A one-dimensional cluster A₂BC with contact forces

The real line holds two bosons A of mass 9, one particle B of mass 1 and one particle C of mass 3. H = Σpᵢ²/2mᵢ + Σgᵢⱼδ(xᵢ − xⱼ) over six pairs (ħ = 1), where g(AA) = 1, g(AB) = −1, g(AC) = −3 and g(BC) = −3. Is A₂BC stable, and where is the bottom E of its spectrum?

Decimal bounds, including those on the margin of stability, are rounded outwards (lower ones down, upper ones up). Percentages come from the printed bounds.

A pair of reduced mass μ has the cusp exp(−κ|x|), with κ = −μg: κ(AA) = −1 × 9/2 = −9/2, κ(AB) = 1 × 9/10 = 9/10, κ(AC) = 3 × 9/4 = 27/4 and κ(BC) = 3 × 3/4 = 9/4. So AB is bound at −½ × 9/10 × 1 = −9/20, AC is bound at −½ × 27/4 × 3 = −81/8 and BC is bound at −½ × 9/4 × 3 = −27/8.

Hall–Post: the internal kinetic energy is the sum of the pairs' relative ones with weights (mᵢ + mⱼ)/22, and each weight divides that pair's energy. Dropping the AA repulsion leaves E ≥ −2 × (9/20)/(5/11) − 2 × (81/8)/(6/11) − (27/8)/(2/11) = −23067/400 = −57.6675.

Barta: E is at least the least Hψ/ψ of any positive ψ. The product ψ of the six cusps cancels every δ, and decays in each gap at the rate a = Σκ of the pairs spanning it. With vᵢ = −∂ᵢ ln ψ/mᵢ, the six orderings up to reflection have
ordering | a | v | Hψ/ψ = −Σ½mv² | probability
AABC | 63/20, 153/10, 63/4 | −7/20, −27/20, −9/20, 21/4 | −441/800 − 6561/800 − 81/800 − 1323/32 = −20079/400 | 9/316
AACB | 63/20, 153/10, 81/20 | −7/20, −27/20, 15/4, 81/20 | −441/800 − 6561/800 − 675/32 − 6561/800 = −15219/400 | 35/316
ABAC | 63/20, 27/5, 63/4 | −7/20, −9/4, −23/20, 21/4 | −441/800 − 81/32 − 4761/800 − 1323/32 = −20151/400 | 51/632
ABCA | 63/20, 27/5, 63/20 | −7/20, −9/4, 3/4, 7/20 | −441/800 − 81/32 − 27/32 − 441/800 = −1791/400 | 255/632
ACAB | 63/20, 27/5, 81/20 | −7/20, −3/4, 3/20, 81/20 | −441/800 − 27/32 − 81/800 − 6561/800 = −3879/400 | 595/1896
BAAC | 81/20, 27/5, 63/4 | −81/20, −3/20, −23/20, 21/4 | −6561/800 − 81/800 − 4761/800 − 1323/32 = −22239/400 | 119/1896
The least value, in BAAC, proves E ≥ −22239/400 = −55.5975. The probabilities go as 1/Πa, and averaging gives E ≤ −57033/3160 ≤ −18.0484.

The v need not be a gradient. Squaring ∂ᵢ + mᵢvᵢ proves E ≥ −max Σ½mv² whenever the separation speeds of two neighbours, before and after their exchange, add up to at least −2g: −2 for AA, 2 for AB, 6 for AC and 6 for BC. The optimum rounds to this, with v reversed and negated in mirror images.
ordering | v | Σ½mv²
AABC | −0.12, −1.12, −0.83, 4.02 | 30.29465
AACB | −0.25, −1.25, 3.07, 4.22 | 30.35405
ABAC | −0.93, −1.91, −0.2, 4.04 | 30.3785
ABCA | −1.55, −2.92, 0.08, 1.84 | 30.31925
ACAB | −1.64, −0.42, 1.26, 4.63 | 30.23045
BAAC | −2.95, 0.03, −0.97, 3.81 | 30.3635
In BAAC, for instance, BA has 2.98 − 0.98 = 2 with ABAC, AA has 2 × (−1) = −2 and AC has 4.78 + 1.22 = 6 with BACA. Hence E ≥ −30.3785.

For an upper bound, let the rate in a gap depend freely on the two groups that it separates: a = 8.5 for A–ABC, 4.1 for B–A₂C, 13.4 for C–A₂B, 14.2 for A₂–BC and 10.2 for AB–AC.
ordering | probability, rounded to sum to 1 | v | Σ½mv² | contacts Σga
AABC | 0.0654 | −17/18, −19/30, 0.8, 67/15 | 36.07 | 8.5 − 14.2 − 40.2 = −45.9
AACB | 0.2137 | −17/18, −19/30, 101/30, 4.1 | 31.23 | 8.5 − 42.6 − 12.3 = −46.4
ABAC | 0.0910 | −17/18, −1.7, −16/45, 67/15 | 35.95 | −8.5 − 10.2 − 40.2 = −58.9
ABCA | 0.1435 | −17/18, −1.7, 17/30, 17/18 | 9.954 | −8.5 − 30.6 − 25.5 = −64.6
ACAB | 0.2976 | −17/18, −17/30, 61/90, 4.1 | 14.97 | −25.5 − 30.6 − 4.1 = −60.2
BAAC | 0.1888 | −4.1, −61/90, −16/45, 67/15 | 40.97 | −4.1 + 10.2 − 40.2 = −34.1
The unrounded entries give E ≤ −25.9812, and sums of 3, 8 and 24 such functions, with identical particles told apart and then symmetrized, give −26.7849, −27.0546 and −27.2036 (1.5 s).

Against E ≤ −27.2036, relative gaps are 112% for Hall–Post, 104% for Barta and 11% for the unrounded v, whose bound is −30.3249 (20 ms). Dropping the AA repulsion lowers that to −33.331. Uncertified, the optimum's multipliers (and the trial state) give probability 0.213 (0.281) to ACAB, 0.254 (0.222) to AACB and 0.276 (0.209) to BAAC, the trial state's three likeliest orderings, while ⟨δ⟩ is 1.40 (3.64) for AA, 2.80 (2.92) for AB, 7.74 (7.06) for AC and 3.34 (3.30) for BC.

The same bound on the fragments gives thresholds of at least −22.1279 for B + A₂C, at least −16.2204 for A + ABC, −423/40 for AB + AC, −27/8 for A₂ + BC and at least −1.2023 for C + A₂B. So A₂BC is stable, by at least 5.0757, or about 19% of |E|.